Classical Heisenberg spins on the breathing square lattice, with J₁, J₂ and J₃

The infinite breathing square lattice has sites (0,0), (3,0), (0,3), (3,3), repeated with periods (7,0) and (0,7), with metric R² = x² + y². Each site has a classical unit vector S in three dimensions, and H = Σ J Sᵢ·Sⱼ, counting each pair once, with couplings labelled by symmetry class.

class | R² | example | pairs per site
1 | 9 | (0,0) to (3,0) | 1
2 | 16 | (−4,0) to (0,0) | 1
3 | 18 | (0,0) to (3,3) | 1/2

Bound the ground-state energy per site, E₀, for (J₁, J₂, J₃) = (−10, −9, 8), (−2, 1, 1), (6, 1, 1) and (20, −11, 11).

Upper bounds given as decimals are rounded up. Gaps come from the printed bounds.

The Luttinger–Tisza method relaxes |S| = 1 on every site to ⟨|S|²⟩ = 1 on average. The energy is then a quadratic form in Fourier modes, so E₀ ≥ min λ(k), where λ is the lowest eigenvalue of Λ = ½ Σ J e^(ik·r), summed over the separations r from one sublattice to another. Here k·r = ux + vy, and the sublattices are those of (0,0), (0,3), (3,0) and (3,3). The nonzero upper entries are
Λ₁₂ = Λ₃₄ = (1/2)J₁ e^(3iv) + (1/2)J₂ e^(−4iv)
Λ₁₃ = Λ₂₄ = (1/2)J₁ e^(3iu) + (1/2)J₂ e^(−4iu)
Λ₁₄ = (1/2)J₃ e^(i(3u+3v))
Λ₂₃ = (1/2)J₃ e^(i(3u−3v))

Symmetric points of the zone, with some exact eigenvalues, are:
k₁ = (0°, 0°): (J₃ − 2J₁ − 2J₂)/2, −J₃/2 (×2), (2J₁ + 2J₂ + J₃)/2
k₂ = (25.7°, 0°): (−2J₂ − J₃)/2, (J₃ − 2J₁)/2, (2J₂ − J₃)/2, (2J₁ + J₃)/2
k₃ = (25.7°, 25.7°): −J₃/2 (×2), (2J₁ − 2J₂ + J₃)/2, (2J₂ + J₃ − 2J₁)/2

For (−10, −9, 8), in terms of each class's mean C = ⟨Sᵢ·Sⱼ⟩, the energy per site is E = −10C₁ − 9C₂ + 4C₃ ≥ −23. A squared sum of the spins a, b, c, … of a cluster is never negative, and averaging it over the cluster's symmetry images constrains these means. Brackets give the classes of its pairs.
On the square a (0,0), b (3,0), c (0,3), d (3,3) [ab, ac, bd, cd in class 1; ad, bc in 3], ⟨|a − b − c + d|²⟩ = 4 − 8C₁ + 4C₃, so L₁ = 1 − 2C₁ + C₃ ≥ 0. So E + 15 = 4L₁ + 2(1 − C₁) + 9(1 − C₂) ≥ 0.
In floating point, λ = −15, −13, −4 at the symmetric points. The least found is −15, at k₁.
Collinear spins at azimuth k·r + φ on the site at r (one φ for each sublattice), with k = (0°, 0°), φ = (0°, 0°, 0°, 0°), all at polar angle 90° (as whenever none is given), have C = (1, 1, 1) and E = −15. So E₀ = −15. Relative to the size of the upper bound, the gaps were 53% (bonds) and 0 (squares).

For (−2, 1, 1), E = −2C₁ + C₂ + (1/2)C₃ ≥ −7/2. Better, E + 5/2 = (1/2)L₁ + (1 − C₁) + (1 + C₂) ≥ 0.
Here λ = −1/2, −3/2, −5/2 at the symmetric points. The least found is −5/2, at k₃.
Coplanar spins with k = (25.7°, 25.7°), φ = (0°, −77.1°, −77.1°, −154.3°) have C = (0.999999, −0.999999, 0.999999) and E ≤ −2.4999. So −5/2 ≤ E₀ ≤ −2.4999. The gaps were 40% (bonds) and 0.0040% (squares, at the level of rounding). The lower bound used only ⟨|S|²⟩ = 1, so it holds for every mode. The uniform mode has eigenvalue −1/2, so at magnetization M, E ≥ −5/2 + 2M², and a field h ≥ 4, which adds −hM, saturates the spins.

For (6, 1, 1), E = 6C₁ + C₂ + (1/2)C₃ ≥ −15/2.
On the right triangle a (0,0), b (3,0), c (0,3) [ab, ac in 1; bc in 3], ⟨|2a + b + c|²⟩ = 6 + 8C₁ + 2C₃, so L₂ = 3 + 4C₁ + C₃ ≥ 0. So E + 13/2 = (1/2)L₂ + 4(1 + C₁) + (1 + C₂) ≥ 0.
Here λ = −13/2, −11/2, −9/2 at the symmetric points. The least found is −13/2, at k₁.
Collinear spins with k = (0°, 0°), φ = (0°, 180°, 180°, 0°) have C = (−1, −1, 1) and E = −13/2. So E₀ = −13/2. The gaps were 15% (bonds) and 0 (squares).

For (20, −11, 11), E = 20C₁ − 11C₂ + (11/2)C₃ ≥ −73/2.
On the sites of L₁, ⟨|a + b + c + d|²⟩ = 4 + 8C₁ + 4C₃, so L₃ = 1 + 2C₁ + C₃ ≥ 0. So E + 51/2 = (11/2)L₃ + 9(1 + C₁) + 11(1 − C₂) ≥ 0.
Here λ = −11/2, −33/2, −51/2 at the symmetric points. The least found is −51/2, at k₃.
Coplanar spins with k = (25.7°, 25.7°), φ = (0°, 102.9°, 102.9°, −154.3°) have C = (−0.999999, 0.999999, 0.999999) and E ≤ −25.4999. So −51/2 ≤ E₀ ≤ −25.4999. The gaps were 43% (bonds) and 0.00039% (squares, at the level of rounding).